Is Seidl's plan optimal for three particles with a Gaussian repulsion?

On a continuous line, the unit cells from x = 0 to 10 have constant densities ρ = A 0.15, B 0.2, C 0.3, D 0.4, E 0.45, F 0.45, G 0.4, H 0.3, J 0.2, K 0.15. Pairs at distance d repel with w = exp(−d²/49). V is the least mean repulsion of any plan, a joint distribution of the 3 positions with density ρ.

Bounds on V are rounded outwards (lower ones down, upper ones up), and percentages come from the printed numbers. Numbers after “at least” are rounded down, and those after “within” up, as is the constant κ.

With ∫xρ = 15 and ∫x²ρ = 92.00, the mean d² of a pair is at most (92.00 − 225/3) = 17.0, which would need a fixed centre of mass. As w is falling and convex in d², V ≥ 2.120.

The running totals of ρ are 0.15, 0.35, 0.65, 1.05, 1.5, 1.95, 2.35, 2.65, 2.85, 3. Seidl's plan puts particles where they reach t, t + 1 and t + 2, for t uniform in (0, 1), moving linearly through
t | positions | repulsion, at the unrounded positions
0 | 0, 3.88, 6.13 | 2.103
0.05 | 0.33, 4, 6.25 | 2.151
0.15 | 1, 4.22, 6.5 | 2.248
0.35 | 2, 4.67, 7 | 2.360
0.5 | 2.5, 5, 7.5 | 2.361
0.65 | 3, 5.33, 8 | 2.360
0.85 | 3.5, 5.78, 9 | 2.248
0.95 | 3.75, 6, 9.67 | 2.151
1 | 3.88, 6.13, 10 | 2.103
Integrating over t gives V ≤ 2.282693. The plan would be optimal if w were convex in d, but w is concave below d ≈ 4.95. The tangent at d = 7.85 stays under w down to 0, and using it on that stretch makes w convex and gives V ≥ 2.024820. The two differ because neighbours come within 2.25.

A plan on cell centres becomes a continuous one, with the same distances, when all particles slide together across their cells. This one gives V ≤ 2.235:
probability | cells | d | repulsion, rounded
0.15 | AFG | 5, 6, 1 | 0.600 + 0.480 + 0.980 = 2.060
0.15 | BFG | 4, 5, 1 | 0.721 + 0.600 + 0.980 = 2.301
0.05 | BGG | 5, 5, 0 | 0.600 + 0.600 + 1.000 = 2.200
0.15 | CEH | 2, 5, 3 | 0.922 + 0.600 + 0.832 = 2.354
0.15 | CFH | 3, 5, 2 | 0.832 + 0.600 + 0.922 = 2.354
0.05 | DDJ | 0, 5, 5 | 1.000 + 0.600 + 0.600 = 2.200
0.15 | DEJ | 1, 5, 4 | 0.980 + 0.600 + 0.721 = 2.301
0.15 | DEK | 1, 6, 5 | 0.980 + 0.480 + 0.600 = 2.060

For a lower bound, take any plan and round each coordinate up or down at random, independently and without bias, to a mesh of spacing h. That adds a variance of h²/6 on average, so if w″ ≤ κ the repulsion rises by at most κh²/6 for each pair, or κh²/2 in all. Here w″ peaks at d² = 73.5, and κ = 0.0183 suffices. Whatever the plan, each cell's weight goes equally to its ends, giving node occupations m. So for any potential u on the nodes, the rounded plan costs at least the mesh bound, Σmu + min(repulsion − Σu), minimized over all their configurations. For h = 1, with an optimal u rounded:
x = 0, 1, 2, 3, 4, 5, 6, 7, 8, 9, 10: m = 0.075, 0.175, 0.25, 0.35, 0.425, 0.45, 0.425, 0.35, 0.25, 0.175, 0.075; u = 0, 0.241, 0.483, 0.694, 0.835, 0.887, 0.835, 0.694, 0.483, 0.241, 0
Rounded down, Σmu is 1.9205 and the minimum is 0.2893, with particles at 0, 6 and 6.

Finer meshes, with upper bounds from sliding plans across cells of side h (the best of which stands for V in gap/V), give
h | nodes | mesh bound | κh²/2, rounded up | V ≥ | V ≤ | gap/V | time
1 | 11 | 2.209 | 0.010 | 2.199 | 2.235 | 1.6% | 0.02 s
1/2 | 21 | 2.2185 | 0.0023 | 2.2162 | 2.2244 | 0.37% | 0.01 s
1/4 | 41 | 2.22052 | 0.00058 | 2.21994 | 2.22199 | 0.092% | 0.03 s
1/8 | 81 | 2.22109 | 0.00015 | 2.22094 | 2.22146 | 0.023% | 0.1 s
1/16 | 161 | 2.221225 | 0.000036 | 2.221189 | 2.221317 | 0.0058% | 0.7 s
1/32 | 321 | 2.221259 | 0.000009 | 2.221250 | 2.221283 | 0.0015% | 3 s

In the finest mesh plan, particles can coincide, and the centre of mass has variance 0.24, against 0.85 in Seidl's. A particle's mean distance to its nearest neighbour, by its cell, is (uncertified)
cell | A | B | C | D | E | F | G | H | J | K
Seidl's plan | 3.55 | 2.94 | 2.50 | 2.28 | 2.33 | 2.33 | 2.28 | 2.50 | 2.94 | 3.55
mesh plan | 5.45 | 4.05 | 2.50 | 0.75 | 1.33 | 1.33 | 0.75 | 2.50 | 4.05 | 5.45

The best of these bounds are 2.221250 ≤ V ≤ 2.221283, so Seidl's plan is too high by at least 2.7%. Changing the range in w = exp(−d²/s), and taking the better of the mesh h = 1/16 and the bounds from Seidl's plan:
s | V ≥ | V ≤ | Seidl's plan | which is
4 | 0.3772 | 0.3773 | 0.3773 | optimal, as the tangent at d = 2.25 leaves w unchanged at all its distances
16 | 1.4220 | 1.4223 | 1.4512 | too high by at least 2.0%
121 | 2.6326 | 2.6328 | 2.6721 | too high by at least 1.4%
441 | 2.8890 | 2.8892 | 2.9041 | too high by at least 0.51%